Sturmian bounds for BeLi₂H₃¹²⁺ as a piece of the simple cubic lattice

Nuclei 1–6, of charges 1, 4, 3, 1, 3, 1, are fixed at (0,0,1), (0,1,0), (0,1,1), (0,2,1), (1,1,1) and (2,1,1), in units of 0.6. An electron in ℝ³, at distances r₁, …, r₆ from them, has H = −½Δ − 1/r₁ − 4/r₂ − 3/r₃ − 1/r₄ − 3/r₅ − 1/r₆ in atomic units. We enclose its ground energy E.

Bounds are rounded outwards (lower ones down, upper ones up), and the ratios Mv/v up for E's lower bound and down for its upper one. Gaps and percentages of −E come from the printed bounds.

The point group Cs makes the sites within {1,4} equivalent. The table gives the distances Rᵢⱼ, the potential of the other charges Zⱼ, and ⟨H⟩ (rounded up) in each nucleus's own 1s orbital. Distances, overlaps and matrices are shown rounded, but used unrounded.
site | to 1 | to 2 | to 3 | to 4 | to 5 | to 6 | Σ Zⱼ/Rᵢⱼ | 1s energy
1 | 0 | 0.849 | 0.6 | 1.2 | 0.849 | 1.34 | 14.8 | −9.83
2 | 0.849 | 0 | 0.6 | 0.849 | 0.849 | 1.34 | 11.6 | −19.4
3 | 0.6 | 0.6 | 0 | 0.6 | 0.6 | 1.2 | 15.8 | −19.1
5 | 0.849 | 0.849 | 0.6 | 0.849 | 0 | 0.6 | 13.7 | −17.5
6 | 1.34 | 1.34 | 1.2 | 1.34 | 0.6 | 0 | 12.0 | −8.84
Site 2 gives E ≤ −19.4, and merging all 13 units of charge gives E ≥ −84.5.

In the inner product of −½Δ + k²/2, k/rᵢ = Σₙ Pᵢₙ/n, where Pᵢₙ projects on the n² Sturmians of shell n about site i (hydrogen orbitals, all with exponent k). So H ≥ −k²/2 exactly when K = Σ ZᵢPᵢₙ/n is at most k (Birman–Schwinger). Past shell N, replacing 1/n by 1/(N+1) raises K and gives a lower bound on E, while replacing it by 0 gives an upper bound. As Σₙ Pᵢₙ = 1, either leaves a finite matrix.

For N = 1, K ≤ 6.5 + ½Σ ZᵢPᵢ₁, and that sum's nonzero eigenvalues are those of Mᵢⱼ = S(Rᵢⱼ)Zⱼ, with the overlap S(R) = (1+kR)e^(−kR). For a positive v, the top one lies between the least and greatest (Mv)ᵢ/vᵢ (Collatz–Wielandt). At k = 8.6, S(0.6) = 0.035, S(0.849) = 0.0056 and the rest are under 0.0005. Here are M, with its columns summed over equivalent sites, and a v:
M | 1,4 | 2 | 3 | 5 | 6 | v | Mv/v
1 | 1.000 | 0.022 | 0.106 | 0.017 | <0.001 | 1 | 1.146
2 | 0.011 | 4 | 0.106 | 0.017 | <0.001 | 1 | 4.135
3 | 0.071 | 0.141 | 3 | 0.106 | <0.001 | 1 | 3.319
5 | 0.011 | 0.022 | 0.106 | 3 | 0.035 | 1 | 3.176
6 | <0.001 | <0.001 | 0.001 | 0.106 | 1 | 1 | 1.108
So K ≤ 6.5 + 4.135/2 ≤ 8.6, and E ≥ −36.98.
For the upper bound, K ≥ Σ ZᵢPᵢ₁. At k = 4.7, S(0.6) = 0.228, S(0.849) = 0.092, S(1.2) = 0.024 and S(1.34) = 0.013. Here are M, with its columns summed over equivalent sites, and a v:
M | 1,4 | 2 | 3 | 5 | 6 | v | Mv/v
1 | 1.024 | 0.370 | 0.683 | 0.277 | 0.013 | 2 | 5.778
2 | 0.185 | 4 | 0.683 | 0.277 | 0.013 | 9 | 4.727
3 | 0.455 | 0.911 | 3 | 0.683 | 0.024 | 7 | 4.792
5 | 0.185 | 0.370 | 0.683 | 3 | 0.228 | 5 | 4.741
6 | 0.027 | 0.053 | 0.071 | 0.683 | 1 | 1 | 5.444
So K reaches 4.727 ≥ 4.7, and E ≤ −11.045.

More shells, with k tuned, give these bounds in interval arithmetic. Only functions invariant under Cs are needed, as the ground state is positive.
N | functions | tail 13/(N+1) | lower | upper | gap/(−E) | time
1 | 5 | 13/2 | −36.3 | −11.2 | 116% | 60 ms
2 | 21 | 13/3 | −25.5 | −15.9 | 44% | 70 ms
3 | 54 | 13/4 | −22.8 | −19.4 | 16% | 0.1 s
4 | 110 | 13/5 | −22.2 | −20.8 | 6.5% | 0.1 s
6 | 315 | 13/7 | −21.86 | −21.49 | 1.7% | 0.4 s
8 | 684 | 13/9 | −21.79 | −21.62 | 0.78% | 1.7 s
11 | 1650 | 13/12 | −21.752 | −21.681 | 0.33% | 7.7 s
From N = 6 to 11 the gap falls like N^−2.7. The upper bound passes site 2's −19.4 by N = 4. An uncertified Ritz calculation in 330 Gaussians gives −21.725.

A cut only misprices the weight beyond it. Here, uncertified, are the N = 11 trial state's weights ⟨Pᵢₙ⟩ in percent, the Gaussians' ⟨1/rᵢ⟩ = −∂E/∂Zᵢ, and the same derivative of the N = 2 lower bound.
site | n=1 | 2 | 3 | 4 | 5 | 6 | 7 | n>7 | ⟨1/rᵢ⟩ | at N=2
1 | 2.6 | 17.2 | 39.3 | 28.3 | 4.8 | 2.3 | 1.2 | 4.3 | 1.45 | 2.16
2 | 39.2 | 28.1 | 21.7 | 7.6 | 1.2 | 0.7 | 0.4 | 1.1 | 2.77 | 5.82
3 | 38.7 | 35.5 | 16.8 | 3.8 | 2.2 | 0.9 | 0.5 | 1.6 | 2.77 | 2.80
5 | 13.6 | 24.7 | 32.7 | 18.0 | 3.9 | 2.2 | 1.2 | 3.7 | 1.86 | 2.28
6 | 0.2 | 2.2 | 9.9 | 22.5 | 27.9 | 18.6 | 6.5 | 12.2 | 0.908 | 2.10
So ⟨−½Δ⟩ ≈ −21.73 + 2×1.45 + 4×2.77 + 3×2.77 + 3×1.86 + 0.908 ≈ 7.0. Cutting only some sites from 8 shells to 2 drops the lower bound from −21.79 to −22.46 for {5} (3.1% of −E), −22.39 for {6} (2.8%), −22.28 for {1,4} (2.3%), −22.09 for {2} (1.4%) and −22.05 for {3} (1.2%).

Changing the charge of {6}, at N = 8:
charge | E
0.25 | [−21.11, −20.96]
0.5 | [−21.33, −21.18]
0.75 | [−21.56, −21.40]
1 | [−21.79, −21.62]
1.25 | [−22.02, −21.84]
1.5 | [−22.26, −22.07]
E is concave in it, with slope −⟨1/r₆⟩. So the chords from 1 to 0.25 and 1.5 prove 0.68 ≤ ⟨1/r₆⟩ ≤ 1.28.